Weighted clusters for the mixed-spin (1, 1/2) Heisenberg model on the two-sublattice honeycomb lattice

Spins 1 (A sites) and 1/2 (B sites) sit on the infinite honeycomb lattice. Its 2D cell has two sites (A, B), and B(−1,0) is B shifted by (−1,0) cells. Each cell's three bonds are equivalent, with J = 1: A–B, A–B(−1,0), A–B(0,−1).
H = Σ J Sᵢ·Sⱼ counts each bond once, with ħ = 1. Bound the ground-state energy per site, e.

Bounds are rounded outwards (lower ones down, upper ones up), and a tiny safety margin can shift even round values. Gaps and percentages come from the printed numbers.

Let c be the mean of ⟨S·S⟩ over the bonds. Then e = 1.5 c. Adding angular momenta shows 3c ≥ −2 on a three-arm star (B, A, A(1,0), A(0,1)). Multiplying by 0.5 gives e ≥ −1.0000.

Any state bounds e from above. These repeat a unit along the given cell vectors, perhaps with commuting or disjoint gates on top, so that interval arithmetic can evaluate them on the infinite lattice.
optimized unit | repeated by | e ≤
two unentangled spins | (1,0) (0,1) | −0.75 + 10⁻⁶
two spins with 3 commuting gates exp(−iθSᶻSᶻ), one a bond, in local axes | (1,0) (0,1) | −0.9342
one 12-site cluster | (3,−3) (1,1) | −0.9001
one 12-site cluster joined by four 3-site gates | (3,−3) (1,1) | −0.9537

For Anderson's cluster bound, spread one cell's total coupling, 3 for c, over the matching terms in a cluster, to make an operator W. Averaged over its symmetry copies, ⟨W⟩ = 2e in the ground state, so e ≥ λ/2 for its lowest eigenvalue λ. The weights can be tuned, and other terms added with weights that cancel over equivalent places, since neither changes that average. These are six of 40 clusters tried with tuned weights, each the best trade-off of bound and simplicity in its size range, except V, picked as a weaker contrast:
I, B with two of its three neighbours: B, A(1,0), A(0,1)
II, B with its three neighbours: B, A, A(1,0), A(0,1)
III, A with its three neighbours and four further sites: A, B, B(−1,0), B(0,−1), A(1,−1), A(−1,1), A(−1,0), A(0,−1)
IV, a hexagon with three of its six neighbours: A, B, A(1,0), B(1,−1), A(1,−1), B(0,−1), A(0,1), A(0,−1), A(2,−1)
V, B with its three neighbours and six further sites: B, A, A(1,0), A(0,1), B(1,0), B(−1,0), B(0,1), B(0,−1), B(1,−1), B(−1,1)
VI, a hexagon with its six neighbours: A, B, A(1,0), B(1,−1), A(1,−1), B(0,−1), A(0,1), A(0,−1), A(2,−1), B(1,0), B(−1,0), B(1,−2)

The table has certified lower bounds on e, with the number of free weights in brackets. The gap is from a row's best bound to the best trial state's energy, relative to that energy's magnitude, 0.9537.
cluster | sites | bonds | equal weights | tuned weights | added pair terms | added four-site terms | gap | seconds
I | 3 | 2 | −1.1251 | none free | none free | not run | 18% | <0.1
II | 4 | 3 | −1.0001 | none free | none free | none free | 4.9% | <0.1
III | 8 | 7 | −1.0284 | −0.9907 (3) | −0.9724 (12) | −0.9713 (38) | 1.8% | 2
IV | 9 | 9 | −0.9862 | −0.9854 (1) | −0.9830 (3) | −0.9830 (4) | 3.1% | 0.9
V | 10 | 9 | −1.1837 | −0.9992 (1) | −0.9986 (3) | −0.9984 (9) | 4.7% | 0.7
VI | 12 | 12 | −1.0501 | −0.9829 (2) | −0.9657 (7) | not run | 1.3% | 18
On VI, tuned weights close 70% of the gap from −1.0501 and added pair terms 18%. The 8 sites of III beat the 10 of V by 0.0271.

Number the sites of IV from 1 to 9. Each row's terms share its weight evenly.
for | terms | equal weight | mean in a ground state of that W | tuned weight
c | 1–2, 1–6, 2–3, 3–4, 4–5, 5–6 | 2 | −0.643 | 2.1
c | 2–7, 4–9, 6–8 | 1 | −0.686 | 0.9
Equal weights let c be −0.686 on 2–7 but −0.643 on the equivalent 1–2. Tuning gives these two terms the weights 0.30 and 0.35, and both means become −0.657 in a mixture of the tuned W's lowest states. For total Sᶻ = 5/2, 7/2, 9/2, 11/2, 13/2, W's lowest levels are −1.9709, −1.9709, −1.9709, −0.9706, 0.2023, and no other sector goes below the least of them. With these rounded weights, interval Cholesky factorization proves W ≥ −1.9709, so e ≥ −0.9855. The table's −0.9854 comes from a separate certificate, with the weights tuned to seven decimals.

That optimum still tells apart operators that the lattice makes equivalent. Added terms equalize the set below, the best of up to four tried, using one of the two further free weights.
added terms | mean beforehand | weight
S·S on 1–3, 1–5, 3–5 | 0.932 | −0.3
S·S on 1–7, 1–8, 3–7, 3–9, 5–8, 5–9 | 0.960 | 0.3
The two earlier weights are now 2.1, 0.9. With this rounding, W ≥ −1.9666, so e ≥ −0.9833, a gain of 0.0022. The table's −0.9830 comes from a separate certificate, with all three free weights tuned to seven decimals.

The best lower bound is the table's entry for VI with added pair terms, whose certificate isn't printed. So −0.9657 ≤ e ≤ −0.9537, which is 0.2037 to 0.2157 below the unentangled state's −0.75. Quantum Monte Carlo on 968 sites at temperature 1/20 gives an uncertified −0.9571 ± 0.0001, 72% of the way from the lower bound to the upper.